Ground state of 3 logarithmic charges on the real line beside 1 fixed charge

3 classical unit charges move on the real line, with the pair energy −ln|x − x′|. Each also has the energy U(x) = x²/2 − x − 3 ln|x|, from a displaced harmonic trap and a charge 3 fixed at 0. Find the lowest energy E₀, and how many charges lie on each side of 0.

Bounds, including the cost of any other n, are rounded outwards (lower ones down, upper ones up). Gaps come from the printed bounds.

With the order fixed, and the number n of charges left of 0, every term is convex, so the energy lies above its tangent plane and a stationary point is that sector's minimum. Following Stieltjes, let y = Π(x − x_i). The force on x_i from the other mobile charges is y″/(2y′), and must equal U′ = x − 1 − 3/x. So xy″ + (−2x² + 2x + 6)y′ vanishes at all 3 zeros of y, and is a multiple of y. The leading power fixes the factor as −6x + λ, with λ still free.

Moving −6xy to the left leaves a tridiagonal eigenvalue problem for λ:
1 ↦ 6x
x ↦ 4x² + 2x + 6
x² ↦ 2x³ + 4x² + 14x
x³ ↦ 6x³ + 24x²
The leading minors of λ minus this matrix, by the three-term recursion, are
λ
λ² − 2λ − 36
λ³ − 6λ² − 84λ + 144
λ⁴ − 12λ³ − 96λ² + 744λ + 864

The last has 4 real roots. Each gives a y with a different n, as isolating its zeros in interval arithmetic shows, so every sector is covered. Σx and E use the unrounded zeros.
λ | Σx | zeros | n | E, at least
−8.427 | 7.213 | 1.455, 2.371, 3.387 | 0 | −5.569261
−1.041 | 3.521 | −1.503, 1.947, 3.077 | 1 | −5.2376
6.643 | −0.321 | −1.918, −1.036, 2.632 | 2 | −1.4907
14.825 | −4.413 | −2.237, −1.417, −0.759 | 3 | 5.7996
Each sector attains its E, so −5.569261 ≤ E₀ ≤ −5.569260, with n = 0. Any other n costs at least 0.33 more. For n = 0, y ≈ x³ − 7.213x² + 16.41x − 11.68.

Cluster bounds, for comparison. Averaging over all subsets of m charges, E is 6/(m(m − 1)) times the mean energy of a subset in the weaker field tU, with t = (m − 1)/2. The same equation gives a subset's minimum. The last column is the gap per pair, relative to the unit coupling.
m | t | best positions | minimum | factor | lower bound | gap
2 | 1/2 | 1.608, 3.197 | −2.11979 | 3 | −6.360 | 26%